Carrying a lower bound's operators from one geometry to the next: 3 electrons in 4 orbitals of H₂B···CH₃···H with C 3.78 Å from B and 1.11 Å from H8

The reacting complex H₂B···CH₃···H, with C 3.78 Å from B and 1.11 Å from H8, in a straight line. We keep 3 electrons in 4 atom-centred combinations of ROHF/def2-SVP orbitals of the doublet, and freeze the other 14. They are 1 = sp(C→H8), 2 = s(H8), 3 = sp(B), 4 = p(B).

Let a_p and b_p remove an up and a down electron from orbital p, and E_pq = a_p†a_q + b_p†b_q. Then H = Σ h_pq E_pq + ½ Σ (pq|rs) (E_pq E_rs − δ_qr E_ps) is defined by these rounded integrals, with h_pq = h_qp and (pq|rs) = (qp|rs) = (rs|pq). Any others are set to zero. That can drop small repulsion integrals, apart from their mean field, which we add to h. With that and the rounding, this H is only a model of the active space. Energies are in millihartree.
h11 = −1078, h22 = −981, h33 = −631, h44 = −518, h12 = −411, h13 = 16, h23 = −10
(11|11) = 777, (11|22) = 486, (11|33) = 155, (11|44) = 131, (22|22) = 797, (22|33) = 118, (22|44) = 105, (33|33) = 504, (33|44) = 424, (44|44) = 481
(12|12) = 16, (34|34) = 39
(11|12) = 2, (11|13) = 10, (22|12) = 28, (22|13) = 5, (33|12) = −5, (33|23) = −2, (44|12) = −3, (44|13) = 2, (44|23) = −2

E₀ is the lowest energy of this finite-basis H for 3 electrons with total spin 1/2. ⟨H⟩ is linear in the moments γ_pq = ⟨E_pq⟩ and Γ(pq|rs) = ⟨E_pq E_rs⟩ − δ_qr γ_ps, the spin-free one- and two-electron reduced density matrices (RDMs). As H is real, we can take the state to be real, with γ_pq = γ_qp and Γ(pq|rs) = Γ(rs|pq) = Γ(qp|sr). Minimizing ⟨H⟩ over all values of the moments that meet a chosen set of necessary conditions is a semidefinite program, and gives a lower bound (the variational 2-RDM method, or bootstrap).

Our operators are the excitations E_pq, the triplet excitations M_pq = √6 b_p†a_q, the singlet pairs S_pq = b_q a_p + b_p a_q, the triplet pairs T_pq = √6 a_q a_p, the hole pairs S† and T†, and c_p = √2 a_p and c†. The square roots only clear fractions. Averaging a state over all directions of its spin leaves γ and Γ unchanged, so we always do so, for trial states too. Then γ and Γ determine the averages of our operators' products. Normal ordering gives
⟨M_pq†M_rs⟩ = 3δ_pr γ_qs − Γ(qp|rs) − 2Γ(qs|rp)
⟨S_pq†S_rs⟩ = Γ(pr|qs) + Γ(ps|qr)
⟨T_pq†T_rs⟩ = Γ(pr|qs) − Γ(ps|qr)
For holes, add 2δ_pq w_rs + 2δ_rs w_pq − δ_ps w_rq − δ_rq w_ps to each Γ(pq|rs), where w = δ − γ.

The N-representability conditions that we impose are:
- Sum rules, two for the number of electrons and one for the total spin: Σ γ_pp = 3, Σ_r Γ(pq|rr) = 2γ_pq and Σ Γ(pq|qp) = 0.
- Box bounds: 0 ≤ γ_pp ≤ 2, 0 ≤ Γ(pp|qq) ≤ 4, and any other γ is within ±1 and Γ within ±2.
- ⟨A†A⟩ ≥ 0 for each single operator A above.
- The square O†O has ⟨O†O⟩ ≥ 0 for every real combination O of the operators in a chosen basis, so that their moment matrix ⟨A†B⟩ is positive semidefinite. It has a block for each type of operator, and the constant 1 counts as type E. Complete blocks give the P (S, T), Q (S†, T†) and G (E, M) conditions.

This H is small enough to diagonalize, so we do that first. To make a trial state, we take the main kets of the exact lowest state, and optimize and round their amplitudes. This trial state, which we don't normalize, gives an upper bound. In its kets, pq creates the singlet pair a_p†b_q† + a_q†b_p†, pp creates a_p†b_p†, and a lone p creates a_p†.
ψ = 200|12 3⟩ + 184|11 3⟩ + 149|22 3⟩ + 9|11 2⟩ − 7|22 1⟩ + 4|33 1⟩ + 4|33 2⟩
Its energy is U ≈ −2585.938, and its correlation energy, counted from the determinant of its most occupied natural orbitals, is 14.2. The orbitals hold 1.09, 0.91, 1.00 and 0.00 electrons. By the gap we mean U minus the lower bound, and by a gain or loss a rise or fall of the lower bound. We also solve with complete blocks beforehand, and use that bound and E₀ to judge our progress and decide when to stop.

We start with the operators that act only within orbitals {1, 2} or {3, 4}:
Complete blocks: c, c†
Block E: 1, E11, E12, E21, E22, E33, E34, E43, E44
Block M: M11, M12, M21, M22, M33, M34, M43, M44
Block S: all but S13, S14, S23 and S24
Block S†: all but S13†, S14†, S23† and S24†
Block T: T12, T34
Block T†: T12†, T34†
The bound is then −2661.5.

At each step we look for single operators or small groups that would rule out the current minimizer, and shortlist them, mainly by cheap estimates that use ψ. We try each candidate by solving again, and keep the one that raises the bound most per operator. Those that we show or work through are picked afterwards: the winner, and a sample that favours large gains and violations. Choices are made before rounding, and ties or very near ties are broken arbitrarily. Gains, losses and computed bounds follow from the rounded gaps, so a very small gain or loss shows as zero. Moments, matrix entries, weights and other diagnostics are each rounded from unrounded values, so they can disagree in the last digits, or show as zero when small. Numbers are computed in floating point unless they are called proved. Proved bounds are rounded outwards, and the windows between them come from the printed numbers, as do percentages. By the minimizer we mean the optimal moments, taken near their analytic centre if they aren't unique.

In tables, O combines the new operators, and perhaps some already in the basis, so that its square has a negative average at the minimizer.

Steps 1 to 5, showing only what we keep:
step | gap | add | O | ⟨O†O⟩ | in ψ | gain
1 | 75.6 | E13 | E13 − 0.8 E33 + 0.7 E11 | −5.7 | 0.61 | 47.4
2 | 28.18 | M32 | M32 − 0.7 M22 + 0.6 M33 | −12 | 3.4 | 16.41
3 | 11.77 | M23 | M12 + 0.9 M23 − 0.8 M11 | −3.5 | 1.2 | 10.02
4 | 1.747 | E23 | E44 + 0.6 E23 | −0.36 | 0.20 | 0.971
5 | 0.776 | E31 | E33 − 0.55 E11 − 0.4 E21 + 0.2 E31 | −0.017 | 0.024 | 0.634

With 5 operators added, the gap is 0.142. We stop here, and accept this gap against the 0.008 that complete blocks would leave. We try removing each operator in turn, and drop 22 that add little. We keep these, with a gap of 0.142:
Block E: 1, E11, E12, E13, E21, E22, E23, E31, E33
Block M: M11, M12, M21, M22, M23, M32, M33
Block S: S11, S12, S22, S33, S44
Block S†: S11†, S12†, S33†

The dual solution is a certificate: it writes ⟨H⟩ as the bound plus nonnegative terms, such as weighted squares. A term's slack is its value in ψ, so the slacks add up to the gap and show where the bound, or ψ, falls short. In a tight certificate, an operator's square can therefore have a large weight only if the operator nearly annihilates ψ. A certificate's split into squares isn't unique, so squares that we quote in different places can come from different splits.

The sum-of-squares certificate for the conditions that we chose, rounded to rational numbers and verified in exact arithmetic, proves E₀ ≥ −2586.080. These are some of its main squares:
weight | operator | slack
655 | E22 + 0.59 E11 + 0.18 E12 − 1.48 + … | 0.011
189 | E11 − 0.46 E12 + 0.37 E21 − 1.06 + … | 0.063
108 | M22 − 0.76 M21 + 0.45 M12 − 0.04 M23 + … | 0.051
52 | S12 − 0.81 S22 − 0.43 S11 + … | 0.002
The sum E11 + E22 counts the electrons in sp(C→H8) and s(H8) together, and that number fluctuates much less than its parts: its variance is 0.0012 in ψ, against 0.40 for E22 alone.
The operator E11 − 1.1 E12 takes an electron from the antibonding combination of sp(C→H8) and s(H8), φ1 − 1.1φ2 (where φ_p is orbital p), which holds only 0.018 electrons. So its square averages to only 0.058 in ψ, against 1.6 for E11 alone.
The operator M22 − 0.9 M21 takes an electron from the antibonding combination of s(H8) and sp(C→H8), φ2 − 0.9φ1, which holds only 0.018 electrons. So its square averages to only 0.055 in ψ, against 1.8 for M22 alone.

With the trial state, we have proved −2586.080 ≤ E₀ ≤ −2585.938, a window of 0.142, or 1.0% of ψ's correlation energy. Our earlier diagonalization gave E₀ ≈ −2585.945, so the lower bound is off by 0.135 and the upper by 0.007.

The next geometry: 3 electrons in 4 orbitals of H₂B···CH₃···H with C 2.01 Å from B and 1.48 Å from H8. The orbitals are now 1 = p(C), 2 = s(H8), 3 = sp(B), 4 = pz(B). We number each geometry's orbitals to match the last as well as we can, by their names, integrals and mean-field density, and carry each operator over by those numbers. H now has these integrals:
h11 = −1030, h22 = −889, h33 = −786, h44 = −689, h12 = −179, h13 = 199, h23 = −4
(11|11) = 686, (11|22) = 329, (11|33) = 349, (11|44) = 261, (22|22) = 601, (22|33) = 178, (22|44) = 150, (33|33) = 557, (33|44) = 452, (44|44) = 484
(12|12) = 6, (13|13) = 9, (23|23) = 2, (34|34) = 46
(11|12) = −23, (11|13) = 22, (11|23) = −4, (22|12) = 5, (22|13) = 5, (22|23) = −17, (33|12) = −8, (33|13) = −8, (33|23) = −11, (44|12) = −4, (44|23) = −9
(12|13) = −2, (24|34) = −2

As before, we first diagonalize H, solve with complete blocks, and make a trial state:
ψ = 20|11 2⟩ − 17|13 2⟩ + 15|22 3⟩ + 14|11 3⟩ + 14|12 3⟩ + 14|33 2⟩ − 10|22 1⟩ + 6|33 1⟩ − |44 2⟩
Its energy is U ≈ −2256.845, and its correlation energy, counted from the determinant of its most occupied natural orbitals, is 32. The orbitals hold 1.07, 1.04, 0.90 and 0.00 electrons, each rounded separately.

With the same 24 operators, the bound is −2301.3 and the gap is 44.5. This is what removing some of them would lose, for the last H and for this one:
operator | loss before | loss now
1 | 6.64 | 40.7
E22 | 28.18 | 86.3
M12 | 0.319 | 5.0
M32 | 1.056 | 4.7
M33 | 0.525 | 25.9
S33 | 78.2 | 97.0
S11† | 0.010 | 0.0
S12† | 0.010 | 0.0

Step 1. The gap is 44.5. We try 22 candidates, and show 11.
Slack in each block or other part of the certificate, leaving out any that rounds to zero: box bounds 16.0, E 16.7, M 5.9, S 5.9.
Terms with most slack, taking at most one from each block: the square of E22 + 0.61 E13 + 0.49 E11 − 0.79 + … with weight 119 has 9; 4.0(2 − Γ(24|43)) has 8.
(a) The minimizer has Γ(24|43) = 2 (0.00 in ψ; coefficient −4 in ⟨H⟩, counting every term with this moment), γ33 = 0.88, γ44 = 0.06, Γ(22|33) = 0.85, Γ(23|32) = −0.70, Γ(23|44) = −0.08 and Γ(44|44) = 0.00. For O = M44 + 0.8 M23,
⟨O†O⟩ = [3γ44 − 3Γ(44|44)] + 0.64[3γ33 − 2Γ(22|33) − Γ(23|32)] − 1.6[Γ(23|44) + 2Γ(24|43)] = 0.18 + 1.05 − 6.27 = −5.04, against 1.1 in ψ.
Adding M44 gains 8.0.
(b) The minimizer has Γ(13|13) = −0.07 (0.22 in ψ; coefficient 9 in ⟨H⟩) and γ13 = −0.76 (−0.72 in ψ; coefficient 398 in ⟨H⟩). For A = S11†, B = S13† and C = S33†,
⟨A†A⟩ = 4 − 4γ11 + 2Γ(11|11) = 0.54
⟨A†B⟩ = −2γ13 + 2Γ(11|13) = 0.68, ⟨B†B⟩ = 2 − γ11 − γ33 + Γ(11|33) + Γ(13|31) = 1.20
⟨A†C⟩ = 2Γ(13|13) = −0.14, ⟨B†C⟩ = −2γ13 + 2Γ(13|33) = 0.82, ⟨C†C⟩ = 4 − 4γ33 + 2Γ(33|33) = 0.74
So O = A − B + 0.9C has ⟨O†O⟩ = −0.75, against 0.26 in ψ.
Adding S13† gains 10.2.
(c) The minimizer has Γ(13|13) = −0.07 (0.22 in ψ; coefficient 9 in ⟨H⟩), Γ(11|11) = 0.39, Γ(11|13) = −0.42, Γ(11|33) = 0.76, Γ(13|31) = 0.38, Γ(13|33) = −0.35 and Γ(33|33) = 0.13. For O = S33 + 0.8 S13 + 0.7 S11,
⟨O†O⟩ = 2Γ(33|33) + 0.64[Γ(11|33) + Γ(13|31)] + 0.98Γ(11|11) + 3.2Γ(13|33) + 2.8Γ(13|13) + 2.24Γ(11|13) = 0.26 + 0.73 + 0.38 − 1.12 − 0.20 − 0.94 = −0.89, against 0.20 in ψ.
Adding S13 gains 12.4.
Gains from other candidates: E24 and E34 → 7.9; E24, E34 and E43 → 15.5; E24 and E43 → 7.5; E32 → 7.3; M34 and M42 → 6.9; S23 → 10.5; S22† → 1.0; T24 and T34 → 8.0.
We keep S13, which takes a singlet pair from p(C) and sp(B). The operator S13 + 1.1 S33 takes an electron from the antibonding combination of p(C) and sp(B), φ1 + 1.1φ3, which holds only 0.26 electrons. So its square averages to only 0.13 in ψ, against 1.0 for S13 alone. The new certificate has S13 in the square of S13 + 0.98 S11 + 0.92 S33 − 0.35 S12 + …, with weight 13.

Step 2. The gap is 32.1. We try 22 candidates, and show 6.
The off-diagonal moments that lower the minimizer's energy most, relative to ψ, are Γ(24|43) = 2 (0.00 in ψ; coefficient −4 in ⟨H⟩), Γ(24|34) = 2 (0.01 in ψ; coefficient −4 in ⟨H⟩), γ13 = −0.726 (−0.718 in ψ; coefficient 398 in ⟨H⟩) and Γ(13|13) = 0.07 (0.22 in ψ; coefficient 9 in ⟨H⟩).
add | O | ⟨O†O⟩ | in ψ | gain
E24, E34 | E24 − E34 | −3.9 | <0.01 | 8.0
E34, E42 | E34 − 0.8 E42 | −2.5 | 0.65 | 6.9
M24, M34 | M24 + M34 | −3.8 | <0.01 | 7.2
M44 | M44 + 0.9 M23 | −5.8 | 1.3 | 8.3
S23 | S23 − S44 | −7.8 | 0.14 | 8.8
T24, T34 | T24 + T34 | −3.8 | <0.01 | 7.8
We keep S23, which takes a singlet pair from s(H8) and sp(B). The new certificate has S23 in the square of S23 + 0.7 S12 − 0.58 S22 − 0.05 S44 + …, with weight 18, and its cross terms with S23 supply all of the coefficient −4 of Γ(24|34) in ⟨H⟩.

Step 3. The gap is 23.33. We try 17 candidates, and show 8.
(a) The minimizer has Γ(24|43) = 2 (0.00 in ψ; coefficient −4 in ⟨H⟩), γ33 = 0.84, γ44 = 0.09, Γ(22|33) = 0.81, Γ(23|32) = −0.60, Γ(23|44) = 0.01 and Γ(44|44) = 0.00. For O = M44 + 0.9 M23,
⟨O†O⟩ = [3γ44 − 3Γ(44|44)] + 0.81[3γ33 − 2Γ(22|33) − Γ(23|32)] − 1.8[Γ(23|44) + 2Γ(24|43)] = 0.27 + 1.22 − 7.22 = −5.73, against 1.3 in ψ.
Adding M44 gains 8.39.
(b) The minimizer has Γ(22|44) = 0.09, Γ(24|42) = −0.09, Γ(33|44) = 0 and Γ(34|43) = 0. For O = T24 + T34,
⟨O†O⟩ = [Γ(22|44) − Γ(24|42)] + [Γ(33|44) − Γ(34|43)] + 2[Γ(23|44) − Γ(24|43)] = 0.18 + 0.00 − 3.98 = −3.80, against less than 0.01 in ψ.
Adding T24 and T34 gains 7.89.
Gains from other candidates: E24 and E34 → 7.93; M13 → 7.37; M31 → 4.77; S24 and S34 → 8.04; S13† → 7.79; S24† and S34† → 4.07.
We keep M44, which flips the spin in pz(B). The new certificate has M44 in the square of M11 + 0.68 M33 − 0.47 M12 − 0.22 M23 − 0.21 M44 − 0.08 M32 + …, with weight 16, and its cross terms with M44 supply all of the coefficient −4 of Γ(24|43) in ⟨H⟩.

If a square averages to −v at the minimizer, forcing it up to zero should raise the bound by about kv²/2, where k is its stiffness. A new operator often gains more than that, since it allows other squares too. One extra solve gives the stiffness of every square: 1/k = gᵀ(∇²Φ)⁻¹g, where g is the gradient of that average with respect to the independent moments, and Φ = −μ Σ log det is the interior-point solver's barrier, summed over the blocks and scalar inequalities, at the central path's point with μ = gap/200. These estimates can be a poor guide, so we leave them out at steps where box bounds account for much of the gap, and out of a step's table, or its set of worked examples, if that has an estimate far above the gap.

Step 4. The gap is 14.94. We try 17 candidates, and show 10.
Slack by part: E 7.3, M 5.5, S 2.1.
Terms with most slack: the square of E11 − 0.92 E22 + 0.68 E21 − 1.15 + … with weight 56 has 4.5; the square of M23 + 0.86 M21 − 0.58 M11 − 0.53 M22 + … with weight 13 has 2.9.
Off the diagonal, the energy is lowered most by γ13 = −0.729 (−0.718 in ψ; coefficient 398 in ⟨H⟩), Γ(13|13) = 0.08 (0.22 in ψ; coefficient 9 in ⟨H⟩), Γ(13|33) = −0.22 (−0.29 in ψ; coefficient −16 in ⟨H⟩) and Γ(34|34) = −0.021 (−0.011 in ψ; coefficient 46 in ⟨H⟩).
add | lowest eigenvector of the enlarged matrix | eigenvalue −v | eigenvector's square in ψ | k | kv²/2 | gain
E14, E24 | 0.7 E24 − 0.7 E14 | −0.015 | 0.0006 | 180 | 0.02 | 0.02
E32 | 0.6 E11 − 0.3 E12 + 0.3 E32 − 0.5 + … | −0.010 | 0.011 | 5300 | 0.27 | 1.64
M13 | 0.7 M13 + 0.6 M11 − 0.3 M44 − 0.2 M12 + … | −0.25 | 0.053 | 0.062 | <0.01 | 6.85
S14, S24 | 0.7 S14 − 0.7 S24 | −0.034 | 0.0002 | 180 | 0.10 | 0.06
S14, S34 | 0.7 S14 + 0.7 S34 | −0.11 | 0 | 0.037 | <0.01 | 0.00
S24, S34 | 0.7 S24 + 0.7 S34 | −0.041 | 0.0002 | 120 | 0.10 | 0.06
S13† | 0.6 S13† − 0.6 S11† − 0.5 S33† − 0.2 S12† | −0.24 | 0.017 | 270 | 7.8 | 7.57
S22† | 0.8 S22† + 0.6 S12† + 0.2 S11† + 0.1 S33† | −0.061 | 0.023 | 340 | 0.63 | 1.26
T12, T23 | 0.8 T12 − 0.6 T23 | −0.024 | 0.041 | 630 | 0.18 | 0.31
T24, T34 | 0.9 T34 − 0.4 T24 | −0.030 | 0.0002 | 160 | 0.07 | 0.18
We keep S13†, which puts a singlet pair into p(C) and sp(B). To see why S11† and S13† go together, note that S11†|33 2⟩ = −S13†|13 2⟩. These kets have amplitudes 14 and −17 in ψ, so they cancel in S11† − 0.82 S13†. Its square averages to 0.29 in ψ, against 0.65 for S11† alone. The new certificate has S13† in the square of S11† − 0.74 S13† + 0.38 S12† + 0.27 S33†, with weight 44, and its cross terms with S13† supply 165 of the coefficient 398 of γ13 in ⟨H⟩.

Steps 5 to 7, showing only what we keep:
step | gap | add | O | ⟨O†O⟩ | in ψ | gain
5 | 7.37 | M13 | M13 + 0.6 M23 − 0.5 M33 | −0.073 | 0.073 | 1.31
6 | 6.06 | M31 | M21 + 0.9 M11 − 0.7 M31 + 0.3 M23 | −0.058 | 0.11 | 1.33
7 | 4.73 | S23† | S11† + 0.7 S23† + 0.4 S12† − 0.4 S33† | −0.031 | 0.0036 | 1.36

With 7 operators added, the gap is 3.37. We stop here, and accept this gap against the 1.862 that complete blocks would leave. We try removing each operator in turn, but drop none.

The sum-of-squares certificate for the conditions that we chose, rounded to rational numbers and verified in exact arithmetic, proves E₀ ≥ −2260.22. These are some of its main squares:
weight | operator | slack
290 | E22 + 0.36 E11 + 0.28 E13 − 1.2 + … | 0.89
83 | S11 + 0.53 S13 + 0.49 S23 − 0.24 S12 + … | 0.23
62 | S11† + 0.46 S23† + 0.37 S12† − 0.35 S13† + … | 0.12
43 | M11 + 0.71 M13 + 0.7 M21 − 0.54 M12 + … | 1.27
The operator E11 + 1.1 E13 takes an electron from the antibonding combination of p(C) and sp(B), φ1 + 1.1φ3, which holds only 0.26 electrons. So its square averages to only 0.44 in ψ, against 1.5 for E11 alone.

With the trial state, we have proved −2260.22 ≤ E₀ ≤ −2256.84, a window of 3.38, or 11% of ψ's correlation energy. Our earlier diagonalization gave E₀ ≈ −2257.02, so the lower bound is off by 3.20 and the upper by 0.18.

The next geometry: 3 electrons in 4 orbitals of H₂B···CH₃···H with C 1.83 Å from B and 1.76 Å from H8. The orbitals are now 1 = sp(C→B), 2 = s(H8), 3 = sp(B→C), 4 = p(B). H now has these integrals:
h11 = −1103, h22 = −854, h33 = −867, h44 = −741, h12 = 111, h13 = −287, h23 = −6
(11|11) = 739, (11|22) = 269, (11|33) = 406, (11|44) = 298, (22|22) = 614, (22|33) = 165, (22|44) = 146, (33|33) = 610, (33|44) = 471, (44|44) = 484
(12|12) = 3, (13|13) = 13, (34|34) = 50
(11|12) = 21, (11|13) = −6, (11|23) = −2, (22|13) = −6, (22|23) = −7, (33|12) = 8, (33|13) = 21, (44|12) = 4, (44|13) = 3, (44|23) = −2

As before, we first diagonalize H, solve with complete blocks, and make a trial state:
ψ = 50|13 2⟩ + 49|11 2⟩ + 36|33 2⟩ + 13|11 3⟩ + 13|22 3⟩ + 12|22 1⟩ − 8|33 1⟩ − 7|12 3⟩ − 2|44 2⟩
Its energy is U ≈ −2461.108, and its correlation energy, counted from the determinant of its most occupied natural orbitals, is 16.8. The orbitals hold 1.11, 1.01, 0.88 and 0.00 electrons.

With the same 31 operators, the bound is −2462.983 and the gap is 1.875. This is what removing some of them would lose, for the last H and for this one:
operator | loss before | loss now
1 | 20.92 | 0.636
E33 | 6.82 | 2.52
M23 | 3.01 | 0.311
M33 | 0.34 | 0.493
S23 | 10.03 | 0.302
S23† | 1.36 | 0.347

Step 1. The gap is 1.875. We try 18 candidates, and show 10.
Slack by part: single operators 0.01, E 0.40, M 0.71, S 0.43, S† 0.33.
Terms with most slack: the square of M11 + 0.86 M31 + 0.41 M12 + 0.33 M32 + … with weight 28 has 0.51; the square of E22 − 0.23 E12 + 0.22 E21 − 0.94 + … with weight 252 has 0.34.
(a) The minimizer has Γ(23|44) = −0.025 (0.000 in ψ; coefficient −4 in ⟨H⟩), γ44 = 0.003, Γ(22|44) = 0.002, Γ(24|42) = −0.002, Γ(24|43) = 0.013, Γ(33|44) = 0 and Γ(34|43) = 0. For O = M24 − M34,
⟨O†O⟩ = [3γ44 − 2Γ(22|44) − Γ(24|42)] + [3γ44 − 2Γ(33|44) − Γ(34|43)] + 2[2Γ(23|44) + Γ(24|43)] = 0.007 + 0.009 − 0.074 = −0.058, against 0.0036 in ψ.
Adding M24 and M34 would give the enlarged matrix the lowest eigenvalue −0.028, whose eigenvector's square has stiffness 640, which suggests a gain of 0.25. They gain 0.202, though neither helps alone.
(b) The minimizer has Γ(12|44) = −0.021 (0.000 in ψ; coefficient 8 in ⟨H⟩), Γ(11|44) = 0.002, Γ(14|41) = −0.001 and Γ(14|42) = 0.012. For O = S14 + S24,
⟨O†O⟩ = [Γ(11|44) + Γ(14|41)] + [Γ(22|44) + Γ(24|42)] + 2[Γ(12|44) + Γ(14|42)] = 0.0010 + 0.0000 − 0.0180 = −0.0170, against 0.0004 in ψ.
Adding S14 and S24 would give eigenvalue −0.0085 and stiffness 890, so we expect 0.032. They gain 0.082, though neither helps alone.
(c) The minimizer has γ22 = 1.020 (1.008 in ψ) and γ23 = −0.023 (0.000 in ψ; coefficient −12 in ⟨H⟩). For A = S22†, B = S12† and C = S23†,
⟨A†A⟩ = 4 − 4γ22 + 2Γ(22|22) = 0.07
⟨A†B⟩ = −2γ12 + 2Γ(12|22) = 0.251, ⟨B†B⟩ = 2 − γ11 − γ22 + Γ(11|22) + Γ(12|21) = 0.56
⟨A†C⟩ = −2γ23 + 2Γ(22|23) = −0.12, ⟨B†C⟩ = −γ13 + Γ(12|23) + Γ(13|22) = −0.48, ⟨C†C⟩ = 2 − γ22 − γ33 + Γ(22|33) + Γ(23|32) = 0.43
So O = A − 0.8B − 0.5C has ⟨O†O⟩ = −0.13, against 0.008 in ψ.
Adding S22† would give eigenvalue −0.090 and stiffness 280, so we expect 1.1. It gains 1.035.
Gains from other candidates: E32 → 0.263; M24, M34 and M41 → 0.237; S14, S24 and S34 → 0.283; S24 and S34 → 0.277; S44† → 0.252; T14 and T24 → 0.194; T24 and T34 → 0.371.
We keep S22†, which puts a singlet pair into s(H8). Note that S22†|11 3⟩ = 2 S12†|13 2⟩. These kets have amplitudes 13 and 50 in ψ, so they cancel in S22† − 0.52 S12†. Its square averages to 0.0078 in ψ, against 0.093 for S22† alone. The new certificate has S22† in the square of S22† − 0.55 S12† + 0.27 S11† − 0.08 S33† + …, with weight 25, and its cross terms with S22† supply 56 of the coefficient 222 of γ12 in ⟨H⟩.

With 1 operator added, the gap is 0.840. We stop here, and accept this gap against the 0.683 that complete blocks would leave. We try removing each operator in turn, and drop the constant and M44, which add little. The gap is then 0.857.

The sum-of-squares certificate for the conditions that we chose, rounded to rational numbers and verified in exact arithmetic, proves E₀ ≥ −2461.965. These are some of its main squares:
weight | operator | slack
125 | E22 − 0.78 E33 − 0.31 E12 − 0.27 E11 + … | 0.11
65 | S33 − 0.9 S11 − 0.23 S23 − 0.15 S12 + … | 0.06
57 | M31 − 0.98 M33 − 0.95 M13 + 0.57 M11 + … | 0.27
38 | S11† − 0.43 S33† + 0.36 S23† + 0.23 S13† + … | 0.15

With the trial state, we have proved −2461.965 ≤ E₀ ≤ −2461.107, a window of 0.858, or 5.1% of ψ's correlation energy. Our earlier diagonalization gave E₀ ≈ −2461.185, so the lower bound is off by 0.780 and the upper by 0.078.

The next geometry: 3 electrons in 4 orbitals of H₂B···CH₃···H with C 1.70 Å from B and 2.27 Å from H8. H now has these integrals:
h11 = −1118, h22 = −835, h33 = −869, h44 = −749, h12 = 53, h13 = −360, h23 = −8
(11|11) = 770, (11|22) = 215, (11|33) = 437, (11|44) = 319, (22|22) = 632, (22|33) = 146, (22|44) = 132, (33|33) = 626, (33|44) = 478, (44|44) = 484
(12|12) = 2, (13|13) = 14, (34|34) = 52
(11|12) = 16, (11|13) = 4, (22|13) = −5, (22|23) = −4, (33|12) = 7, (33|13) = 27, (44|12) = 4, (44|13) = 6

As before, we first diagonalize H, solve with complete blocks, and make a trial state:
ψ = 500|13 2⟩ + 495|11 2⟩ + 354|33 2⟩ + 52|22 1⟩ + 49|11 3⟩ + 46|22 3⟩ − 35|33 1⟩ − 18|44 2⟩ − 10|12 3⟩
Its energy is U ≈ −2607.706, and its correlation energy, counted from the determinant of its most occupied natural orbitals, is 12.4. The orbitals hold 1.13, 1.00, 0.86 and 0.00 electrons, each rounded separately.

With the same 30 operators, the bound is −2607.934 and the gap is 0.228. This is what removing some of them would lose, for the last H and for this one:
operator | loss before | loss now
E12 | 1.692 | 0.385
E13 | 0.604 | 0.144
E22 | 2.48 | 0.760
M12 | 0.135 | 0.026
M13 | 1.227 | 0.120
S23 | 0.234 | 0.027
S12† | 0.898 | 0.310
S22† | 1.654 | 0.539

We add nothing here, and accept this gap against the 0.082 that complete blocks would leave. We try removing each operator in turn, and drop S11†, which adds little. The gap is then 0.232.

The sum-of-squares certificate for the conditions that we chose, rounded to rational numbers and verified in exact arithmetic, proves E₀ ≥ −2607.938. These are some of its main squares:
weight | operator | slack
214 | E22 − 0.67 E33 − 0.33 E11 − 0.18 E13 + … | 0.105
96 | M13 + 0.69 M33 − 0.37 M31 − 0.37 M11 + … | 0.031
58 | S11 − 0.7 S33 − 0.48 S13 + 0.15 S12 + … | 0.002
46 | M31 − 0.9 M33 + 0.08 M11 + 0.05 M32 + … | 0.022

With the trial state, we have proved −2607.938 ≤ E₀ ≤ −2607.705, a window of 0.233, or 1.9% of ψ's correlation energy. Our earlier diagonalization gave E₀ ≈ −2607.716, so the lower bound is off by 0.222 and the upper by 0.011.

Here is a summary, with the gap that each H has if we give it the final basis, or complete blocks:
C–B minus C–H8 in Å | gap at first | added | dropped | kept | gap then | with the final basis | with complete blocks
2.67 | 75.6 | 5 | 22 | 24 | 0.142 | 0.423 | 0.008
0.53 | 44.5 | 7 | 0 | 31 | 3.37 | 18.56 | 1.862
0.07 | 1.875 | 1 | 2 | 30 | 0.857 | 1.049 | 0.683
−0.57 | 0.228 | 0 | 1 | 29 | 0.232 | 0.232 | 0.082